LiH³⁺ at a bond length of 1.5, 5dπ state: a lower bound for an excited state, by cutting at its nodes

An electron moves around two fixed nuclei on the z axis: A, of charge 3, at z = −0.75, and B, of charge 1, at z = 0.75. Its distances are a from A and b from B. In atomic units, without the constant Coulomb energy between A and B,
  H = −∇²/2 + V, with V = −3/a − 1/b.
Use the prolate spheroidal coordinates λ = 2(a + b)/3 and μ = 2(a − b)/3, and let p = λ² − μ², so that λ ≥ 1, −1 ≤ μ ≤ 1 and V = 8μ/(3p) − 16λ/(3p). The eigenfunctions with angular momentum 1 about the axis can be taken to be (x + iy) times a function of λ times a function of μ. E is the energy of the one with two nodes in λ and one node in μ, named here by its united-atom limit. Numerically, E ≈ −0.322178 (computed). The task is to prove E ≥ −0.323 without a basis set.

With the factor x + iy taken out, 1.125p(H + 0.323) acts as the sum of
  L = −(λ² − 1)∂²/∂λ² − 4λ∂/∂λ + 0.363375λ² − 6λ and
  M = −(1 − μ²)∂²/∂μ² + 4μ∂/∂μ + 3μ − 0.363375μ².
Let F be L's eigenvalue with two nodes, and G be M's with one node. If −0.323 is replaced by a higher energy, F + G falls, because p > 0, and it vanishes at E. So the claim is that F + G ≥ 0. Numerically F ≈ −3.9069 and G ≈ 3.9417, so the two lower bounds can afford to lose 0.0348 between them.

To bound an eigenvalue with n nodes, cut the range at any n points. Vanishing there is n conditions, so by the min–max principle the eigenvalue is at least the lowest of the pieces' own lowest eigenvalues, for functions that vanish at the cuts. Nothing is lost if the cuts are at the true nodes. By Barta's inequality, a piece's lowest eigenvalue is at least the infimum of w = Lφ/φ, or Mφ/φ, for any smooth φ that is positive inside it. Take φ to be exp(−S) times a factor that vanishes at the cuts, with separate coefficients in S on each piece. Each round works on one variable, and first tries moving its cuts, if any are free to move. If there are none, or that wins back too little of the loss, it adds a term instead. The terms to try are drawn at random from a short list, with some constants sized from the computed mean of λ on its outermost piece. They are judged by the total over the pieces, since moving the cuts can share out a gain. Optimized values are only computed. The losses come from the printed numbers, as does the final percentage, which is rounded up.

A hydrogen-like 5d orbital with this energy has its radial nodes at r ≈ 2.71 and 6.00. At that distance from the axis in the midplane, λ = √(1 + 16r²/9), so first cut at λ = 3.7 and 8.1.
On 1 ≤ λ ≤ 3.7, with φ = (3.7 − λ) exp(−αλ),
  w = −α²(λ² − 1) + (4α − 6)λ + 0.363375λ² − 2α(λ² − 1)/(3.7 − λ) + 4λ/(3.7 − λ).
The best choice is α ≈ 0.368, for which inf w ≈ −4.76.
On 3.7 ≤ λ ≤ 8.1, with φ = (8.1 − λ)(λ − 3.7) exp(−αλ),
  w = −α²(λ² − 1) + (4α − 6)λ + 0.363375λ² − (2 + 47.2λ − 10λ²)/((8.1 − λ)(λ − 3.7)) + 2α(11.8 − 2λ)(λ² − 1)/((8.1 − λ)(λ − 3.7)).
The best choice is α ≈ 0.434, for which inf w ≈ −4.93.
On λ ≥ 8.1, with φ = (λ − 8.1) exp(−αλ),
  w = −α²(λ² − 1) + (4α − 6)λ + 0.363375λ² + 2α(λ² − 1)/(λ − 8.1) − 4λ/(λ − 8.1).
The best choice is α ≈ 0.410, for which inf w ≈ −6.29.

First cut μ at the node of the united atom's spherical harmonic, μ = 0.
On −1 ≤ μ ≤ 0, with φ = −μ exp(−αμ),
  w = 2α(1 − μ²)/μ + 4 − α²(1 − μ²) + (3 − 4α)μ − 0.363375μ².
The best choice is α ≈ 0.000, for which inf w ≈ 0.6.
On 0 ≤ μ ≤ 1, with φ = μ exp(−αμ),
  w = 2α(1 − μ²)/μ + 4 − α²(1 − μ²) + (3 − 4α)μ − 0.363375μ².
The best choice is α ≈ 0.211, for which inf w ≈ 5.6.

Round 1. The bounds lose 2.4 on F and 3.3 on G, so work on G. The lowest piece is −1 ≤ μ ≤ 0. A piece's level rises as it shrinks, so adjust the cut numerically, towards equal bounds. Rounded, the new cut is at μ = −0.236, and inf w on the pieces is 3.872 and 3.874.

Round 2. The bounds lose 2.4 on F and 0.070 on G, so work on F. The lowest piece is λ ≥ 8.1. A piece's level rises as it shrinks, so adjust the cuts numerically, towards equal bounds. Rounded, the new cuts are at λ = 3.83 and 8.36, and inf w on the pieces is −5.15, −5.16 and −5.14.

Round 3. The bounds lose 1.3 on F and 0.070 on G, so work on F. An attempt to move the cuts gains little. The piece whose bound is furthest below its own computed level is λ ≥ 8.36, where the best S is about 0.41λ, for which w is 83.1, −0.2, −4.9, 17.5 and 135.9 at λ = 8.6, 10.2, 13.3, 21.2 and 36.6. Try another term in S:
  term | inf w on each piece
  ln(1 + λ) | −4.40, −4.38, −2.89
  ln(10 + λ) | −4.52, −4.51, −3.81
  λ² | −4.59, −4.61, −5.14
On the unbounded piece, λ² or λ³ would send w to −∞, so neither is ever used there, and the last entry in such a row is just the old bound.
Keep ln(1 + λ), which has the highest total, so that S = αλ + β ln(1 + λ).

Round 4. The bounds lose 0.49 on F and 0.070 on G, so work on F. The lowest piece is 1 ≤ λ ≤ 3.83. A piece's level rises as it shrinks, so adjust the cuts numerically, towards equal bounds. Rounded, the new cuts are at λ = 3.71 and 8.106, and inf w on the pieces is −4.090, −4.092 and −4.091.

Round 5. The bounds lose 0.19 on F and 0.070 on G, so work on F. An attempt to move the cuts gains little. The piece whose bound is furthest below its own computed level is λ ≥ 8.106, where the best S is about 0.6028λ − 2.6 ln(1 + λ), for which w is 20.92, −2.79, −3.86, 0.48 and 11.33 at λ = 8.4, 9.9, 13.1, 20.9 and 36.3. Try another term in S:
  term | inf w on each piece
  1/λ | −4.090, −4.057, −3.241
  λ² | −4.088, −4.050, −4.091
  ln(λ) | −4.090, −4.055, −3.246
Keep 1/λ, which has the highest total, so that S = αλ + β ln(1 + λ) + γ/λ.

Round 6. The bounds lose 0.18 on F and 0.070 on G, so work on F. The lowest piece is 1 ≤ λ ≤ 3.71. A piece's level rises as it shrinks, so adjust the cuts numerically, towards equal bounds. Rounded, the new cuts are at λ = 3.646 and 7.972, and inf w on the pieces is −3.9231, −3.9186 and −3.9206.

Round 7. The bounds lose 0.016 on F and 0.070 on G, so work on G. An attempt to move the cut gains little. The piece whose bound is furthest below its own computed level is −0.236 ≤ μ ≤ 1, where the best S is about 0.49984μ, for which w is 3.981, 3.985, 3.968, 3.931 and 3.895 at μ = −0.2, 0.1, 0.4, 0.7 and 0.9. Try another term in S:
  term | inf w on each piece
  ln(2 + μ) | 3.9185, 3.9472
  ln(2 − μ) | 3.9219, 3.9493
  μ³ | 3.9178, 3.9371
Keep ln(2 − μ), which has the highest total, so that S = αμ + β ln(2 − μ).

Round 8. The bounds lose 0.016 on F and 0.020 on G, so work on G. The lowest piece is −1 ≤ μ ≤ −0.236. A piece's level rises as it shrinks, so adjust the cut numerically, towards equal bounds. Rounded, the new cut is at μ = −0.23745, and inf w on the pieces is 3.9384 and 3.9383.

The bounds are now about −3.9231 and 3.9383, whose sum is safely positive. So it is enough to prove F ≥ −3.93 and G ≥ 3.93. On each piece, try subsets of the terms, and keep the fewest that leave room for rounding. Round their coefficients one at a time, optimizing the rest again. With these rounded coefficients, each piece's inequality is one for a polynomial on an interval, and is proved by Bernstein subdivision:
  1 ≤ λ ≤ 3.646: φ = (3.646 − λ) exp(−S) with S = 0.95λ − 1.76 ln(1 + λ) gives w ≥ −3.93
  3.646 ≤ λ ≤ 7.972: φ = (7.972 − λ)(λ − 3.646) exp(−S) with S = 0.6042λ − 1.02 ln(1 + λ) + 0.3/λ gives w ≥ −3.93
  λ ≥ 7.972: φ = (λ − 7.972) exp(−S) with S = 0.5832λ − 1.33 ln(1 + λ) + 11/λ gives w ≥ −3.93
  −1 ≤ μ ≤ −0.23745: φ = (−0.23745 − μ) exp(−S) with S = 0.547μ + 0.1 ln(2 − μ) gives w ≥ 3.93
  −0.23745 ≤ μ ≤ 1: φ = (0.23745 + μ) exp(−S) with S = 0.526μ + 0.05 ln(2 − μ) gives w ≥ 3.93
Hence F + G ≥ 0, and E ≥ −0.323, which is within 0.26% of the computed E.